What does it cost to align the spins of Ti¹⁵⁺?

Ti¹⁵⁺ (nitrogen-like titanium) has 7 electrons and a fixed nucleus, with H = Σᵢ(−½∇ᵢ² − 22/rᵢ) + W (continuum, nonrelativistic, atomic units), where W sums 1/rᵢⱼ over 21 pairs. Bound the lowest energy E(S) at total spin S = 1/2, 3/2, 5/2 and 7/2, and compare it with the ground state's, E₀.

Bounds, including those on the percentage cost of full polarization, are rounded outwards (lower ones down, upper ones up). Gaps and percentages come from the printed numbers.

The Hartree–Fock determinant 1s² 2s² 2p³ ⁴S° gives E₀ ≤ −695.7. A multiplet of spin S or more has a component with 7/2 + S electrons up and 7/2 − S down, which fill levels separately. Without W, shell n holds n² of each at −242/n²:

S | up, by shell | down, by shell | Σ 1/(2n²) | E(S) ≥
1/2 | 1 + 3 | 1 + 2 | 13/8 | −786.5
3/2 | 1 + 4 | 1 + 1 | 13/8 | −786.5
5/2 | 1 + 4 + 1 | 1 | 14/9 | −752.9
7/2 | 1 + 4 + 2 | 0 | 10/9 | −537.8

This already excludes S = 7/2 for the ground state. Smearing the 7 electrons to Gaussians of width s lowers their repulsion, and their difference from a screening charge (charges q shaped like exp(−r²/a²)) has a positive Coulomb energy. Dropping that square gives Onsager's inequality W ≥ Σᵢu(rᵢ) − D, with u(r) = maxₛ[Σq erf(r/√(a² + s²))/r − 1/(√(2π)s)] and D = ΣΣqq′/√(π(a² + a′²)). That leaves independent electrons, whose lowest levels we add up. In −½∇² − 22/r + u with no condition on the spin, (q, a) = (1.47, 0.068), (2.29, 0.17), (3.22, 0.33) gives D ≤ 96.54 and, per electron, the lower bounds 1s² −209.09, 2s² −41.27, 2p³ −39.15, so E₀ ≥ −618.17 − 96.54 ≥ −714.8.

Refitting the screening for each S, and taking a determinant of that spin, brackets each excitation energy:

S | determinant | E(S) ≤ | E(S) ≥ | E(S) − E₀
1/2 | 1s² 2s² 2p³ | −695.1 | −714.8 | 0 to 19.7
3/2 | 1s² 2s² 2p³ | −695.7 | −714.8 | 0 to 19.1
5/2 | 1s² 2s 2p³ 3s | −672.7 | −689.5 | 6.2 to 42.1
7/2 | 1s 2s 2p³ 3s 3p | −481.5 | −490.9 | 204.8 to 233.3

Here are the certificates for three of these rows. For S = 3/2, (q, a) = (1.47, 0.068), (2.29, 0.17), (3.22, 0.33) and D ≤ 96.54 (the unrounded sum of self-energies near 12.7, 12.3, 12.5 and cross terms near 20.7, 15.9, 22.4). For S = 5/2, (q, a) = (1.73, 0.074), (3.2, 0.21), (2.02, 0.54) and D ≤ 86.49 (the unrounded sum of self-energies near 16.1, 19.5, 3.01 and cross terms near 28.1, 7.23, 12.6). For S = 7/2, (q, a) = (1.2, 0.1), (3.3, 0.24), (2.47, 0.64) and D ≤ 63.46 (the unrounded sum of self-energies near 5.74, 18.1, 3.80 and cross terms near 17.2, 5.16, 13.5). Lower bounds on the filled levels:

subshell | S = 3/2 | S = 5/2 | S = 7/2
1s | 1↑ 1↓ −209.09 | 1↑ 1↓ −211.16 | 1↑ −218.84
2s | 1↑ 1↓ −41.27 | 1↑ −42.44 | 1↑ −44.64
2p | 3↑ −39.15 | 3↑ −40.47 | 3↑ −43.22
3s | empty | 1↑ −16.82 | 1↑ −17.41
3p | empty | empty | 1↑ −16.85

So E(3/2) ≥ −618.17 − 96.54 ≥ −714.8, E(5/2) ≥ −602.99 − 86.49 ≥ −689.5 and E(7/2) ≥ −427.40 − 63.46 ≥ −490.9. As −689.5 > −695.7, every ground state of Ti¹⁵⁺ has S ≤ 3/2. Between neighbouring rows the bounds prove E(3/2) < E(5/2) and E(5/2) < E(7/2).

Each gap, split by evaluating the steps in the determinant, against its exchange energy X (uncertified):

S | gap | smearing loss | dropped square | the rest | X | gap/X
1/2 | 19.7 | 9.8 | 9.5 | 0.4 | 25.3 | 0.78
3/2 | 19.1 | 9.4 | 9.4 | 0.3 | 25.9 | 0.74
5/2 | 16.8 | 8.3 | 8.3 | 0.2 | 25.2 | 0.67
7/2 | 9.4 | 3.8 | 5.4 | 0.2 | 20.4 | 0.46

From S = 1/2 to 7/2 the antiparallel pairs, which no Fermi hole keeps apart, go from 12 to 0, and the smearing loss from 39% to 19% of X. Full polarization costs between 29.4% and 32.7% of the total binding energy.